The three lowest ³Pᵉ levels of C⁴⁺, with the repulsion screened at κ = 3

Two electrons move in continuous space around a fixed nucleus of charge 6. In atomic units,
H = p₁²/2 + p₂²/2 − 6/r₁ − 6/r₂ + exp(−3r₁₂)/r₁₂.
The ³Pᵉ sector has L = 1, even parity and antisymmetry in the positions of 1 and 2. It has no s orbitals, so its continuum starts at E∞ = −4.5, the 2p energy of C⁵⁺. Enclose its lowest levels E₁ ≤ E₂ ≤ E₃, relative to the binding energies Bₖ = E∞ − Eₖ, taking the bound on E₄ from a homotopy.

Bounds and the final ranges are rounded outwards (lower ends down, upper ends up), but Ritz values along the path to the nearest. Gaps, shortfalls and margins come from the printed numbers, unless stated otherwise.

The start. Dropping exp(−3r₁₂)/r₁₂ leaves the hydrogenic H(0), whose lowest ³Pᵉ levels are at least −9.000 (2p²), −6.500 (2p3p), −5.625 (2p4p), −5.220 (2p5p), −5.000 (2p6p), −4.868 (2p7p), −4.782 (2p8p), −4.723 (2p9p) and −4.680 (2p10p).

The homotopy. H(t) = H(0) + t × exp(−3r₁₂)/r₁₂ increases with t, so a lower bound on a level holds for all later t. Each step picks a t at which level j is still under the known bound ρ on level j + 1, and bounds level j by Temple's inequality, Eⱼ ≥ ⟨H⟩ − σ²/(ρ − ⟨H⟩), for a function of 107 terms with variance σ². It starts from H(0)'s level 5 less a small allowance, and rounds each bound down:
t | known | ⟨H(t)⟩ | σ² | new
1 | E₅ ≥ −5.001 | −5.2140 | 2.94e-5 | E₄ ≥ −5.215
So the index falls from 5 to 4, and that level's Ritz value at t = 1 is −5.214.

The lowest Ritz values along the path, in the homotopy's space of 107 terms:
t | E₁ | E₂ | E₃ | E₄
0 | −9.000 | −6.500 | −5.625 | −5.220
0.25 | −8.978 | −6.492 | −5.622 | −5.218
0.5 | −8.956 | −6.484 | −5.619 | −5.217
0.75 | −8.935 | −6.476 | −5.616 | −5.216
1 | −8.914 | −6.468 | −5.613 | −5.214

Temple and Lehmann. Take the bound on E₄ as ρ = −5.215. No level lies between E₃ and ρ, so (H − E₃)(H + 5.215) ≥ 0. Any ψ with ⟨H⟩ < −5.215 and variance σ² then gives E₃ ≥ ⟨H⟩ − σ²/(−5.215 − ⟨H⟩). Temple's bound uses the third Rayleigh–Ritz function, and Lehmann's the function that maximizes the right-hand side, among
ψ = AP(Ω) exp(−3r₁ − 1.6r₂) + AP(Ω − 2) exp(−4.5r₁ − 4.5r₂) − (1 ↔ 2),
where wⱼ = xⱼ + iyⱼ, A = w₁z₂ − z₁w₂, and each P(n) is any polynomial of degree n in r₁, r₂, r₁₂ (absent for n < 0). The table gives the Ritz upper bound, that function's variance, the two lower bounds, and the gap from Lehmann to Ritz.
Ω | terms | Ritz | σ² | Temple | Lehmann | gap/B₃ | seconds
1 | 4 | −3.6 | 6.99 | – | – | – | 0.05
2 | 11 | −5.601 | 0.0591 | −5.76 | −5.652 | 0.046 | 0.1
3 | 23 | −5.6127 | 0.00124 | −5.6159 | −5.6149 | 0.0020 | 0.2
4 | 42 | −5.612808 | 1.84e-4 | −5.61328 | −5.61316 | 3.2e-4 | 0.4
5 | 69 | −5.6128117 | 2.21e-5 | −5.612868 | −5.612855 | 3.9e-5 | 0.8
6 | 106 | −5.6128120 | 3.422e-6 | −5.6128207 | −5.6128179 | 5.3e-6 | 2
7 | 154 | −5.61281209 | 6.20e-7 | −5.6128137 | −5.61281304 | 8.5e-7 | 3
Up to Ω = 1 the Ritz value exceeds −5.215, so no lower bound is given. Interval arithmetic certifies −5.61281304 ≤ E₃ ≤ −5.61281209, and the upper bound gives the scale B₃ ≈ 1.113.

A certificate of 10 terms:
ψ = (1 − 1.297r₂ + 0.1629r₂² − 0.006639r₁² − 0.01054r₂r₁₂ + 0.004519r₁₂² + 0.08485r₂³) A exp(−3r₁ − 1.6r₂) + (0.2495r₁₂ + 0.7415r₂r₁₂ − 0.2679r₁₂²) A exp(−4.5r₁ − 4.5r₂) − (1 ↔ 2)
has ⟨H⟩ ≈ −5.61268 and σ² ≈ 4.75e-4. Subtracting 4.75e-4/0.39768 gives E₃ ≥ −5.6139, which is 9.8e-4 B₃ short of the upper bound. Refitting without each term in turn, with unrounded coefficients, multiplies the shortfall by 170, 81, 5.8, 1.4, 1.3, 1.2, 65, 3.3, 3.1, 2.7.

Uncertified moments of three trial functions for E₃, where a cusp is the mean logarithmic slope of ψ/A at contact:
function | Ritz, Ω = 3 | Lehmann, Ω = 3 | Ritz, Ω = 7
⟨r₁⟩ = ⟨r₂⟩ | 2.348 | 2.341 | 2.354
⟨r₁₂⟩ | 3.967 | 3.954 | 3.978
⟨1/r₁₂⟩ | 0.3321 | 0.3333 | 0.3316
cusp in r₁ (Kato's value: −3) | −3.000 | −3.005 | −3.000
cusp in r₁₂ (Kato's value: 0.25) | 0.102 | 0.120 | 0.244

Level 2. The lower bound on E₃, rounded down, now serves as ρ = −5.613, with
ψ = AP(Ω) exp(−3r₁ − 1.7r₂) + AP(Ω − 2) exp(−4.5r₁ − 4.5r₂) − (1 ↔ 2).
Ω | terms | Ritz | σ² | Temple | Lehmann | gap/B₂ | seconds
1 | 4 | −6.4267 | 0.07674 | −6.522 | −6.500 | 0.037 | 0.05
2 | 11 | −6.4668 | 0.0117 | −6.481 | −6.4761 | 0.0047 | 0.1
3 | 23 | −6.46779 | 0.00228 | −6.4705 | −6.4693 | 7.7e-4 | 0.2
4 | 42 | −6.46783 | 3.81e-4 | −6.46828 | −6.46805 | 1.1e-4 | 0.4
5 | 69 | −6.4678379 | 4.86e-5 | −6.467895 | −6.467880 | 2.1e-5 | 0.8
6 | 106 | −6.4678385 | 6.03e-6 | −6.4678456 | −6.4678438 | 2.7e-6 | 1
So −6.4678438 ≤ E₂ ≤ −6.4678385, and the upper bound gives the scale B₂ ≈ 1.968.

What mattered for E₂. With the space at Ω = 5 restricted in one way at a time, the unrounded bounds lie this far from the unrounded Ritz value at Ω = 6, in units of B₂:
restriction | terms | Ritz above | Lehmann below
full space | 69 | 2.7e-7 | 2.1e-5
without exp(−4.5r₁ − 4.5r₂) | 56 | 1.6e-5 | 1.5e-4
no r₁₂ in P | 27 | 1.6e-4 | 2.8e-4
even powers of r₁₂ in P | 42 | 5.0e-5 | 2.6e-4
P linear in r₁₂ | 46 | 1.4e-5 | 2.1e-4
P quadratic in r₁₂ | 58 | 2.4e-6 | 1.0e-4

Level 1. The lower bound on E₂, rounded down, now serves as ρ = −6.47, with
ψ = AP(Ω) exp(−3r₁ − 3r₂) + AP(Ω − 2) exp(−6.6r₁ − 6.6r₂) − (1 ↔ 2).
Ω | terms | Ritz | σ² | Temple | Lehmann | gap/B₁ | seconds
0 | 1 | −8.9111 | 0.0413 | −8.929 | −8.929 | 0.0041 | 0.03
1 | 3 | −8.9138 | 0.0147 | −8.9199 | −8.9185 | 0.0011 | 0.05
2 | 8 | −8.9142 | 0.00490 | −8.9163 | −8.9156 | 3.2e-4 | 0.1
3 | 16 | −8.91432 | 0.00121 | −8.91482 | −8.91464 | 7.2e-5 | 0.2
5 | 47 | −8.9143386 | 3.78e-5 | −8.914355 | −8.9143483 | 2.2e-6 | 0.7
So −8.9143483 ≤ E₁ ≤ −8.9143386, and the upper bound gives the scale B₁ ≈ 4.414.

A certificate of 8 terms:
ψ = (1 + 0.16r₁₂ + 0.067r₂² − 0.029r₁r₂ + 0.052r₂r₁₂ − 0.1r₁₂² − 0.031r₂²r₁₂ + 0.021r₁₂³) A exp(−3r₁ − 3r₂) − (1 ↔ 2)
has ⟨H⟩ ≈ −8.914220 and σ² ≈ 0.00131. Subtracting 0.00131/2.44422 gives E₁ ≥ −8.91476, which is 9.5e-5 B₁ short of the upper bound. Refitted without each term in turn, the shortfall grows by factors of 400, 12, 2.0, 1.4, 1.2, 6.5, 1.2, 3.2.

Where the slack in E₁ is. By quadrature, each range of the larger distance holds these shares of the Ritz function's probability and variance:
max(r₁, r₂) | probability at Ω = 3 | σ² at Ω = 2 | σ² at Ω = 3
below 0.3 | 0.1% | 8.9% | 4.4%
0.3 to 0.6 | 7.8% | 52.6% | 50.9%
0.6 to 1 | 41.3% | 27.5% | 32.9%
1 to 3 | 50.8% | 11.0% | 11.7%
above 3 | < 0.1% | < 0.1% | 0.1%

What the starting level buys:
start at t = 0 | steps in t | E₄ ≥ | margin over E₃'s upper bound, in B₃
E₄ ≥ −5.22 | none | −5.22 | 0.35
E₅ ≥ −5.001 | 1 | −5.215 | 0.36
E₆ ≥ −4.868 | 1, 1 | −5.215 | 0.36
E₇ ≥ −4.782 | 1, 1, 1 | −5.215 | 0.36
E₈ ≥ −4.723 | 1, 1, 1, 1 | −5.215 | 0.36
E₉ ≥ −4.68 | 1, 1, 1, 1, 1 | −5.215 | 0.36

What follows. One unit of energy is about 27.211 eV, and the approximate values come from the lower ends. The last 2 columns show how far each lower bound falls short of the best upper one, divided by that level's scale.
k | Bₖ | ≈ Bₖ in eV | H(0) | Lehmann
1 | 4.4143386 to 4.4143483 | 120 | 0.019 | 2.2e-6
2 | 1.9678385 to 1.9678438 | 53.5 | 0.016 | 2.7e-6
3 | 1.11281209 to 1.11281304 | 30.3 | 0.011 | 8.5e-7
The fourth ³Pᵉ level is bound by at most 0.72.